Two qubits with YY coupling, and one mode with anisotropic coupling

With Pauli matrices X, Y, Z and an untruncated oscillator a, in units of a's quantum,
H = 1.5(Z₁ + Z₂) + 0.25Y₁Y₂ + a†a + [(X₁ − 0.5iY₁)a† + h.c.].
Bound the ground energy E from below, by sums of squares and by constraints on the ground state's moments.

Bounds are rounded outwards (lower ones down, upper ones up). Gaps and percentages come from the printed numbers, unless stated otherwise.

H is real and commutes with Z₁Z₂(−1)^(a†a). A Ritz state with up to 10 quanta gives E ≤ −3.1466239, which is S ≈ 0.136 below the uncoupled level at −3.0104. Dropping the square A†A with A = X₁ − 0.5iY₁ + a leaves −1.25 + 0.5Z₁ + 1.5Z₂ + 0.25Y₁Y₂, so E ≥ −3.2656, a gap of 0.87 S.

Any other squares A†A may be dropped too, if what remains acts on the qubits alone. Letting A combine a, a† and qubit operators of the same symmetry gives −3.1584, closing 90% of that gap. Further terms in A, the best pair first, with the runners-up in brackets:
Z₁Z₂a and Z₁Z₂a†: −3.1513, 96% closed (in their place, the pair with Z₁a would reach about −3.1513 and that with Y₁Y₂a −3.1579).

Pruned and rounded, such a certificate is H = R + Σ Qᵢⱼvᵢ†vⱼ, with Q positive semidefinite and given by its lower triangle:
v = (X₁, iY₁, Z₁X₂, iZ₁Y₂, a, a†),
Q = [1.067; −0.751, 0.543; −0.038, 0.024, 0.235; 0.108, −0.074, −0.236, 0.245; 0.903, −0.589, 0.025, 0.032, 0.954; 0.097, −0.089, −0.025, 0.032, 0, 0.046].
Expanding reproduces H's terms with oscillators, here up to adjoints:
X₁a: 0.903 + 0.097 = 1
iY₁a: 0.589 − 0.089 = 0.5
a†a: 0.954 + 0.046 = 1
Z₁X₂a: 0.025 − 0.025 = 0
iZ₁Y₂a: −0.032 + 0.032 = 0
What remains is R = −2.136 − 0.002Z₁ + 1.028Z₂ − 0.048X₁X₂ + 0.034Y₁Y₂, whose lowest eigenvalue gives E ≥ −3.167. This short version closes 83% of the first gap.

Allowing every A that is linear in the oscillator is the same as minimizing ⟨H⟩ over moments of degree 2 with all ⟨A†A⟩ ≥ 0, and gives −3.1512. An eigenstate also has ⟨[H, O]⟩ = 0, which that optimum violates. Of the most violated cases, these four gain most, with shares from unrounded bounds:
[H, X₁a] = −1 − 0.5Z₁ − X₁a + 3iY₁a − 0.5iZ₁Y₂a + Z₁a² − Z₁a†a has the mean 0.011. Imposed alone, it closes 1.8% of what is left.
[H, X₁Z₂a] = −Z₂ − 0.5Z₁Z₂ − X₁Z₂a + 3iY₁Z₂a + Z₁Z₂a² − Z₁Z₂a†a has the mean −0.011. Imposed alone, it closes 1.8% of what is left.
[H, X₂a] = −X₁X₂ + 0.5iY₁X₂ − X₂a + 3iY₂a − 0.5iY₁Z₂a has the mean 0.0086. Imposed alone, it closes under 1% of what is left.
[H, Z₁X₂a] = 0.5X₁X₂ − iY₁X₂ − Z₁X₂a + 3iZ₁Y₂a − X₁X₂a² + X₁X₂a†a − 2i(Y₁X₂a² + Y₁X₂a†a) has the mean 0.0085. Imposed alone, it closes under 1% of what is left.
A ground state has ⟨O†[H, O]⟩ ≥ 0 as well, since O cannot lower its energy. One case limits the fourth moment:
O = a²: ⟨2X₁a†²a − iY₁a†²a + 2a†²a²⟩ ≤ 0.

In the table O runs over the products whose commutator fits the degree, and ⟨Oᵢ†[H, Oⱼ]⟩ is a positive matrix. A row keeps the bound from a subset of its constraints if that came out higher.
constraints | moments | lower bound | gap/S | time
degree 2: squares | 27 | −3.1512 | 0.034 | 10 ms
and [H, O] | 27 | −3.1477 | 0.0079 | 20 ms
and O†[H, O] | 27 | −3.1466276 | 2.7e-5 | 50 ms
degree 4: squares alone | 65 | −3.1512 | 0.034 | 40 ms
and O†[H, O] for O = a² | 65 | −3.14675 | 9.3e-4 | 30 ms
and [H, O] | 65 | −3.146655 | 2.3e-4 | 40 ms
and O†[H, O] | 65 | −3.1466276* | 2.7e-5 | 0.1 s
*Proved, but the solver was too inaccurate to tell whether these constraints give more.
Squares of degree 4 alone gain nothing, as their quartic terms cannot cancel. The solver's residuals are bounded with the ground state's ‖aᵏψ‖ ≤ 1.5ᵏ, which follows from taking those powers for O. Maximizing ⟨H⟩ under the last row's constraints gives E ≤ −3.1466177 with no trial state.

With ⟨H⟩ held below the Ritz bound, the sixth row encloses these moments of the equal mixture of ground states:
moment | first row's optimum (uncertified) | proved
⟨Z₁⟩ | −0.856 | [−0.8626, −0.8620]
⟨Z₂⟩ | −0.997 | [−0.9971, −0.9969]
⟨Y₁Y₂⟩ | −0.073 | [−0.0743, −0.0742]
⟨X₁a⟩ | −0.391 | [−0.3674, −0.3666]
⟨iY₁a⟩ | 0.168 | [0.1591, 0.1594]
⟨a²⟩ | 0.475 | [0.4462, 0.4470]
⟨a†a⟩ | 0.260 | [0.2351, 0.2361]